Ising model on the body-centred tetragonal lattice, with J₁, J₂, J₄, J₅ and J₆

The infinite body-centred tetragonal lattice consists of the integer points (x, y, z) with all three coordinates even or all odd, with metric R² = x² + y² + 3z². Each site has a spin σ = ±1, and H = Σ J σᵢσⱼ, counting each pair once, with couplings labelled by symmetry class.

class | R² | example | pairs per site
1 | 4 | (0,0,0) to (2,0,0) | 2
2 | 5 | (0,0,0) to (1,1,1) | 4
4 | 12 | (0,0,0) to (0,0,2) | 1
5 | 13 | (0,0,0) to (3,1,1) | 8
6 | 16 | (0,0,0) to (2,0,2), Δz = ±2 | 4

Bound the ground-state energy per site, E₀, for (J₁, J₂, J₄, J₅, J₆) = (3, 3, −1, −2, 1), (−4, 3, 1, −1, 1), (4, −3, 2, 3, 2), (4, −1, 1, −1, 2) and (6, 3, 2, −1, −1).

With spatial averages C = ⟨σᵢσⱼ⟩, the energy per site is E = 2J₁C₁ + 4J₂C₂ + J₄C₄ + 8J₅C₅ + 4J₆C₆. An inequality that holds in every state of a small cluster can be averaged over all the cluster's symmetry images. That makes it a linear constraint on these moments in any configuration, periodic or not. Below, a, b, c, … are the values on a cluster's sites, in order, and brackets give the classes of their pairs. Each step adds a constraint that the last optimum violates, and minimizes E again. The steps were picked from a wider search, with the final certificate known.

For (3, 3, −1, −2, 1), E = 6C₁ + 12C₂ − C₄ − 16C₅ + 4C₆. Term by term, E ≥ −39 at the moments (C₁, C₂, C₄, C₅, C₆) = (−1, −1, 1, 1, −1).
On the triangle a (0,0,0), b (0,2,0), c (3,1,1) [ab in class 1; ac, bc in 5], ⟨(a+b−c)²⟩ = 3 + 2C₁ − 4C₅ ≥ 1, as the sum is odd, so L₁ = 1 + C₁ − 2C₅ ≥ 0. It was −2 at the last optimum; now linear programming gives E ≥ −27 at (1, −1, 1, 1, −1).
On the triangle a (0,0,0), b (1,1,1), c (2,0,2) [ab, bc in 2; ac in 6], (a+b+c)² ≥ 1 gives L₂ = 1 + 2C₂ + C₆ ≥ 0. It was −2; now E ≥ −19 at (1, −1, 1, 1, 1).
On (−2,0,0), (0,0,0), (1,1,1) [ab in 1; bc in 2; ac in 5], (b+c−a)² ≥ 1 gives L₃ = 1 − C₁ + C₂ − C₅ ≥ 0. It was −2; now E ≥ −49/3 at (−1/3, −1, 1, 1/3, 1).
On (0,0,0), (2,0,0), (1,1,1) [ab in 1; ac, bc in 2], (a+b+c)² ≥ 1 gives L₄ = 1 + C₁ + 2C₂ ≥ 0. It was −4/3; now E ≥ −15 at (0, −1/2, 1, 1/2, 0).
The certificate is E + 15 = 7L₁ + 4L₂ + 2L₃ + L₄ + (1 − C₄), in which no term is negative. From above, a search of periodic cells suggests σ = −1 only where 3x − y ≡ 0, 2 mod 8 (4-site cell). Per cell 4 of 8, 12 of 16, 0 of 4, 8 of 32 and 8 of 16 pairs are antiparallel, which matches the optimum, so E₀ = −15.
Relative to the ordering energy (a uniformly random configuration’s energy minus this one’s), 15, the gap went 160%, 80%, 27%, 8.9%, 0, and dropping one constraint reopens it to 80% (L₁), 27% (L₂), 27% (L₃) or 8.9% (L₄). For general couplings the multipliers are (J₁ − J₂ − 6J₅ + 2J₆)/2 on L₁, 4J₆ on L₂, J₂ − J₁ − 2J₅ − 2J₆ on L₃, (J₁ + 3J₂ + 2J₅ − 6J₆)/2 on L₄ and −J₄ on (1 − C₄). Varying J₄ alone, the proof holds for J₄ ≤ 0.

For (−4, 3, 1, −1, 1), E = −8C₁ + 12C₂ + C₄ − 8C₅ + 4C₆. With L₁ to L₄, E ≥ −13 at (1, 0, −1, 0, −1).
The certificate is E + 13 = 2L₂ + 8L₃ + (1 + C₄) + 2(1 + C₆). Take σ = −1 only where z ≡ 0, 1 mod 4 (4-site cell). Per cell 0 of 8, 8 of 16, 4 of 4, 16 of 32 and 16 of 16 pairs are antiparallel, which matches the optimum, so E₀ = −13.
Relative to the ordering energy, 13, dropping one constraint reopens the gap to 31% (L₂) or 92% (L₃). For general couplings the multipliers are 2J₂ + 4J₅ on L₂, −8J₅ on L₃, 8J₅ − 2J₁ on (1 − C₁), J₄ on (1 + C₄) and 4J₆ − 2J₂ − 4J₅ on (1 + C₆). Varying J₂ alone, the proof holds for 2 ≤ J₂ ≤ 4.

For (4, −3, 2, 3, 2), E = 8C₁ − 12C₂ + 2C₄ + 24C₅ + 8C₆. With L₁ to L₄, E ≥ −54 at (−1, 1, −1, −1, −1).
On (0,0,0), (3,1,1), (0,2,2) [ab, bc in 5; ac in 6], (a+b+c)² ≥ 1 gives L₅ = 1 + 2C₅ + C₆ ≥ 0. It was −2; now E ≥ −38 at (−1, 1, −1, −1, 1).
On the sites of L₁, (a+b+c)² ≥ 1 gives L₆ = 1 + C₁ + 2C₅ ≥ 0. It was −2; now E ≥ −30 at (−1, 1, −1, 0, −1).
On the sites of L₂, (a−b+c)² ≥ 1 gives L₇ = 1 − 2C₂ + C₆ ≥ 0. It was −2; now E ≥ −22 at (1, 1, −1, −1, 1).
On (0,0,0), (3,1,1), (0,0,2) [ac in 4; ab, bc in 5], (a+b+c)² ≥ 1 gives L₈ = 1 + C₄ + 2C₅ ≥ 0. It was −2; now E ≥ −18 at (−1, 0, −1, 0, −1).
On a (0,0,0), b (2,0,0), c (1,−1,1), d (1,1,1), e (0,0,2) [ab, cd in 1; ac, ad, bc, bd, ce, de in 2; ae in 4; be in 6], ⟨(a+b−c−d+e)²⟩ = 5 + 4C₁ − 12C₂ + 2C₄ + 2C₆ ≥ 1, so L₉ = 2 + 2C₁ − 6C₂ + C₄ + C₆ ≥ 0. It was −2, but (1, 1, 1, −1, 1) still reaches −18.
On a (−2,0,0), b (0,0,0), c (1,−1,1), d (1,1,1), e (0,0,2) [ab, cd in 1; bc, bd, ce, de in 2; be in 4; ac, ad in 5; ae in 6], ⟨(a−b+c+d−e)²⟩ = 5 − 8C₂ + 2C₄ + 4C₅ − 2C₆ ≥ 1, so L₁₀ = 2 − 4C₂ + C₄ + 2C₅ − C₆ ≥ 0. It was −4; now E ≥ −16 at (0, 1/2, 1, −1/2, 0).
The certificate is E + 16 = (41/6)L₅ + (14/3)L₆ + (5/3)L₉ + (1/2)L₁₀ + (1/6)(1 − C₄). Take σ = −1 only where x − y ≡ 0, 2 mod 8 (4-site cell). Per cell 4 of 8, 4 of 16, 0 of 4, 24 of 32 and 8 of 16 pairs are antiparallel, which matches the optimum, so E₀ = −16.
Relative to the ordering energy, 16, the gap went 238%, 138%, 88%, 38%, 13%, 13%, 0, and dropping one constraint reopens it to 38% (L₅), 44% (L₆), 13% (L₉) or 13% (L₁₀). The simpler choice of σ = −1 only where x − y ≡ 0 mod 4 (2-site cell) has moments (−1, 0, 1, 0, −1), so the certificate's nonzero term is L₁₀ = 4, and it lies (1/2)·4 = 2 above the lower bound.

For (4, −1, 1, −1, 2), E = 8C₁ − 4C₂ + C₄ − 8C₅ + 8C₆. With L₁ to L₁₀, E ≥ −15 at (−1, 0, 1, 0, −1).
The certificate is E + 15 = 4L₁ + L₂ + L₉ + 2(1 + C₁) + 6(1 + C₆). Take σ = −1 only where x − y ≡ 0 mod 4 (2-site cell). Per cell 4 of 4, 4 of 8, 0 of 2, 8 of 16 and 8 of 8 pairs are antiparallel, which matches the optimum, so E₀ = −15.
Relative to the ordering energy, 15, dropping one constraint reopens the gap to 53% (L₁) or 13% (L₉). Dropping just L₂ costs nothing. As C₂ = (1/2)L₂ − (1/2)(1 + C₆), any configuration within ε of E₀ has −(1/12)ε ≤ C₂ ≤ (1/2)ε.

For (6, 3, 2, −1, −1), E = 12C₁ + 12C₂ + 2C₄ − 8C₅ − 4C₆. With L₁ to L₁₀, E ≥ −18 at (−1, 0, −1, 0, 1).
The certificate is E + 18 = 4L₁ + 6L₄ + 2(1 + C₁) + 2(1 + C₄) + 4(1 − C₆). Take σ = −1 only where x + y + z ≡ 0, 1 mod 4 (4-site cell). Per cell 8 of 8, 8 of 16, 4 of 4, 16 of 32 and 0 of 16 pairs are antiparallel, which matches the optimum, so E₀ = −18.
Relative to the ordering energy, 18, dropping one constraint reopens the gap to 44% (L₁) or 67% (L₄). The simpler choice of σ = −1 only where x − y ≡ 0 mod 4 (2-site cell) has moments (−1, 0, 1, 0, −1), so the certificate's nonzero terms are 1 + C₄ = 2 and 1 − C₆ = 2, and it lies 2·2 + 4·2 = 12 above the lower bound.

The searches whose results were kept took 0.02 s, with candidate clusters and inequalities already listed.